A correlation in the Ising antiferromagnet in a field on the star (3.12.12) lattice

The infinite star (3.12.12) lattice has sites A to F in each cell (x,y). The bonds are A–B, A–C, A–F(0,−1), B–C, B–E(−1,0), C–D, D–E, D–F, E–F and their translates, where a bare letter means cell 0. Each site has a spin + or −, and δᵢⱼ is 1 for equal spins and 0 otherwise, while uᵢ is 1 for + and 0 for −. The Boltzmann weight has a factor (1/3)^δᵢⱼ for each bond and 3^uᵢ for each site. Up to a shift of the energy's zero, that is H = −ΣJσᵢσⱼ − hΣσᵢ with βJ = −0.549 and βh = 0.549. Bound ⟨δᵢⱼ⟩ on sites B and C, averaged over the lattice's symmetries, in any periodic Gibbs state.

Bounds are rounded outwards (lower ones down, upper ones up), and the gaps between them come from the printed numbers.

Averaging over lattice symmetries keeps a state Gibbs. In a Gibbs state any finite set of free sites has Boltzmann probabilities given its boundary (the Dobrushin–Lanford–Ruelle equations), but the boundary's distribution is unknown. So any quantity's average lies between its least and greatest conditional mean, and terms that average to zero by symmetry may be added to it first. The tables give these conditional means, with one boundary state for each distinct row of means, and in each ⟨X⟩ is the wanted average.

Let site 0 = A be free, with the boundary 1 = B, 2 = C, 3 = F(0,−1). Take X = (δ₀₁ + δ₀₂)/2, Y = δ₁₂, V = (u₁ + u₂)/2 and W = u₃. By symmetry ⟨X⟩ = ⟨Y⟩ and ⟨V⟩ = ⟨W⟩.
boundary | odds +:− | X | Y | V | W | X − (17/52)(X − Y) | X − (3/13)(X − Y) − (2/13)(V − W)
+++ | 1:9 | 1/10 | 1 | 1 | 1 | 0.394 | 0.308
++− | 1:1 | 1/2 | 1 | 1 | 0 | 0.663 | 6/13
+−+ | 1:1 | 1/2 | 0 | 1/2 | 1 | 0.337 | 6/13
+−− | 9:1 | 1/2 | 0 | 1/2 | 0 | 0.337 | 0.308
−−+ | 9:1 | 1/10 | 1 | 0 | 1 | 0.394 | 6/13
−−− | 81:1 | 1/82 | 1 | 0 | 0 | 1429/4264 | 0.240
X − (17/52)(X − Y) is least at −−−, so ⟨X⟩ ≥ 1429/4264. X − (3/13)(X − Y) − (2/13)(V − W) is greatest at ++−, +−+ and −−+, so ⟨X⟩ ≤ 6/13.

Let sites 0 = F(0,−1) and 1 = A be free, with the boundary 2 = D(0,−1), 3 = E(0,−1), 4 = B, 5 = C. Take X = (δ₀₂ + δ₀₃ + δ₁₄ + δ₁₅)/4, Y = (δ₂₃ + δ₄₅)/2, V = (u₀ + u₁)/2 and W = (u₂ + u₃ + u₄ + u₅)/4. By symmetry ⟨X⟩ = ⟨Y⟩ and ⟨V⟩ = ⟨W⟩.
boundary | odds ++:+−:−+:−− | X | Y | V | W | X − (9/29)(X − Y) + (4/39)(V − W) | X − (18/83)(X − Y) + (13/97)(V − W)
++++ | 1:9:9:9 | 5/14 | 1 | 5/14 | 1 | 0.491 | 0.410
+++− | 1:1:9:1 | 1/3 | 1/2 | 1/2 | 3/4 | 271/754 | 0.336
++−− | 9:1:81:1 | 3/46 | 1 | 25/46 | 1/2 | 0.360 | 0.274
+−+− | 9:9:9:1 | 1/2 | 0 | 9/14 | 1/2 | 0.3595 | 0.41071
+−−− | 81:9:81:1 | 12/43 | 1/2 | 63/86 | 1/4 | 0.397 | 0.392
−−−− | 729:81:81:1 | 41/446 | 1 | 405/446 | 0 | 0.467 | 0.4106
X − (9/29)(X − Y) + (4/39)(V − W) is least at +++−, so ⟨X⟩ ≥ 271/754. X − (18/83)(X − Y) + (13/97)(V − W) is greatest at +−+−, so ⟨X⟩ ≤ 0.4108.

Let sites 0 = A, 1 = B and 2 = C be free, with the boundary 3 = F(0,−1), 4 = E(−1,0), 5 = D. Take X = (δ₀₁ + δ₀₂ + δ₁₂)/3, Y = (u₀ + u₁ + u₂)/3 and V = (u₃ + u₄ + u₅)/3. By symmetry ⟨Y⟩ = ⟨V⟩.
boundary | odds +++:++−:+−+:+−−:−++:−+−:−−+:−−− | X | Y | V | X − (1/17)(Y − V) | X − (3/28)(Y − V)
+++ | 1:9:9:9:9:9:9:1 | 5/14 | 1/2 | 1 | 0.387 | 23/56
++− | 9:9:81:9:81:9:81:1 | 5/14 | 39/70 | 2/3 | 0.364 | 0.369
+−− | 81:81:81:9:729:81:81:1 | 109/286 | 183/286 | 1/3 | 2648/7293 | 0.348
−−− | 729:729:729:81:729:81:81:1 | 77/158 | 567/790 | 0 | 0.445 | 0.410
X − (1/17)(Y − V) is least at +−−, so ⟨X⟩ ≥ 2648/7293. X − (3/28)(Y − V) is greatest at +++, so ⟨X⟩ ≤ 23/56.

Using every such identity gives a linear program for the boundary states' probabilities. Each row below adds one set of free sites, which replaces any that it contains. Gaps are relative to |⟨δᵢⱼ⟩ − 1/2|, the distance from random states, which is 0.128 at the last row's midpoint.
region added | unknowns | ⟨δᵢⱼ⟩ ≥ | ⟨δᵢⱼ⟩ ≤ | gap | time
each single site | 6 | 0.350 | 0.447 | 76% | <0.01 s
A, B | 6 | 0.359 | 0.411 | 41% | <0.01 s
F(0,−1), A | 13 | 0.360 | 0.411 | 40% | 0.01 s
A, B, C | 11 | 0.363 | 0.411 | 38% | <0.01 s
E(−1,0), A, B | 20 | 0.364 | 0.386 | 17% | 0.02 s
A, B, C, D | 10 | 0.364 | 0.383 | 15% | <0.01 s
D(−1,0), E(−1,0), A, B, C | 16 | 0.3691 | 0.3771 | 6.3% | 0.02 s
D(−1,0), E(−1,0), F(−1,0), A, B, C | 7 | 0.3691 | 0.3771 | 6.3% | <0.01 s
D(0,−1), E(0,−1), F(0,−1), A(1,−1), B(1,−1), C(1,−1), A | 32 | 0.3701 | 0.3738 | 2.9% | 0.06 s
E(0,−1), F(0,−1), A(1,−1), B(1,−1), C(1,−1), A, B, C | 52 | 0.3709 | 0.3728 | 1.5% | 0.1 s

In row 10, the range is [0.2718, 0.5378] from one region and its own symmetries alone, [0.3700, 0.3744] with identities between single sites and [0.3709, 0.3729] with some of those between pairs. With the weight (1/3)^(δᵢⱼ) changed to w^(δᵢⱼ), row 10 gives [0.3370, 0.3394] at w = 1/8, [0.3448, 0.3480] at w = 1/5, [0.4207, 0.4211] at w = 1/2 and [0.4835, 0.4836] at w = 2/3.